Ground-state phase diagram of the hard-core lattice gas on the rectangular lattice

The infinite rectangular lattice consists of the integer points (x, y), with metric R² = x² + 2y². Each site has an occupation n = 0 or 1, and H = Σ V nᵢnⱼ − Σ μ nᵢ, counting each pair once, with couplings labelled by symmetry class. No two particles may form a pair of class 1.

class | R² | example | pairs per site
1 | 1 | (0,0) to (1,0) | 1
2 | 2 | (0,0) to (0,1) | 1
3 | 3 | (0,0) to (1,1) | 2
5 | 6 | (0,0) to (2,1) | 2

Bound the ground-state energy per site, E₀, for all real V₂, V₃, V₅ and μ.

With spatial averages θ = ⟨n⟩ and P = ⟨nᵢnⱼ⟩, the energy per site is E = −μθ + V₂P₂ + 2V₃P₃ + 2V₅P₅. An inequality that holds in every state of a small cluster can be averaged over all the cluster's symmetry images. That makes it a linear constraint on these moments in any configuration, periodic or not. Below, a, b, c, … are the values on a cluster's sites, in order, and brackets give the classes of their pairs.

On the right triangle a (0,0), b (1,0), c (0,1) [ab excluded; ac in class 2; bc in 3], the integer N = a+b−c has ⟨N⟩ = θ and ⟨N²⟩ = 3θ − 2P₂ − 2P₃, so N(N−1) ≥ 0 gives L₁ = θ − P₂ − P₃ ≥ 0.
On the triangle a (0,0), b (1,0), c (2,1) [ab excluded; bc in 3; ac in 5], (a+b−c)(a+b−c−1) ≥ 0 gives L₂ = θ − P₃ − P₅ ≥ 0.
On the parallelogram a (−1,0), b (0,0), c (0,1), d (1,1) [ab, cd excluded; bc in 2; ac, bd in 3; ad in 5], N = a+b+c+d has ⟨N⟩ = 4θ and ⟨N²⟩ = 4θ + 2P₂ + 4P₃ + 2P₅, so (N−1)(N−2) ≥ 0 gives L₃ = 1 − 4θ + P₂ + 2P₃ + P₅ ≥ 0.
On the rectangle a (0,0), b (1,0), c (0,1), d (1,1) [ab, cd excluded; ac, bd in 2; ad, bc in 3], N = a+b+c+d has ⟨N⟩ = 4θ and ⟨N²⟩ = 4θ + 4P₂ + 4P₃, so (N−1)(N−2) ≥ 0 gives L₄ = 1 − 4θ + 2P₂ + 2P₃ ≥ 0.

These, with the obvious P₂ ≥ 0, P₃ ≥ 0 and P₅ ≥ 0, enclose a polytope with 6 vertices. As E is linear, its least value at a vertex bounds E₀ from below.

vertex | k with Lₖ = 0 | θ | P₂ | P₃ | P₅ | E
I | 1, 2 | 0 | 0 | 0 | 0 | 0
II | 1, 2, 3, 4 | 1/2 | 1/2 | 0 | 1/2 | (V₂ + 2V₅ − μ)/2
III | 1, 2, 3, 4 | 1/2 | 0 | 1/2 | 0 | (2V₃ − μ)/2
IV | 1, 3 | 1/3 | 1/3 | 0 | 0 | (V₂ − μ)/3
V | 2, 4 | 1/4 | 0 | 0 | 1/4 | (2V₅ − μ)/4
VI | 3, 4 | 1/4 | 0 | 0 | 0 | −μ/4

Periodic structures realize these:
I: the empty lattice.
II: particles only where x ≡ 0 mod 2 (2-site cell).
III: particles only where x + y ≡ 0 mod 2 (2-site cell).
IV: particles only where x ≡ 0 mod 3 (3-site cell).
V: particles only where x + 2y ≡ 0 mod 4 (4-site cell).
VI: particles only where 2x + y ≡ 0 mod 4 (4-site cell).

As all 6 are realized, the bound is always exact. A realized vertex is a ground state wherever no adjacent vertex (in brackets) is lower, for example:
IV: μ ≥ V₂ (I), V₂ + 6V₅ ≥ μ (II), 6V₃ ≥ 2V₂ + μ (III), μ ≥ 4V₂ (VI).
V: μ ≥ 2V₅ (I), 2V₂ + 2V₅ ≥ μ (II), 4V₃ ≥ 2V₅ + μ (III), V₅ ≤ 0 (VI).
VI: μ ≥ 0 (I), 2V₂ + 4V₅ ≥ μ (II), 4V₃ ≥ μ (III), 4V₂ ≥ μ (IV), V₅ ≥ 0 (V).

The last table starts from the box in which each moment has its own range, and admits the Lₖ by cluster size. It counts the region's vertices and those that a structure realizes. The searches whose results were kept took under 0.01 s, with candidate clusters and inequalities already listed.

inequalities | vertices | realized | relative volume
none | 16 | 1 | 658
up to 3 sites | 6 | 1 | 54.9
up to 4 sites | 6 | 6 | 1.00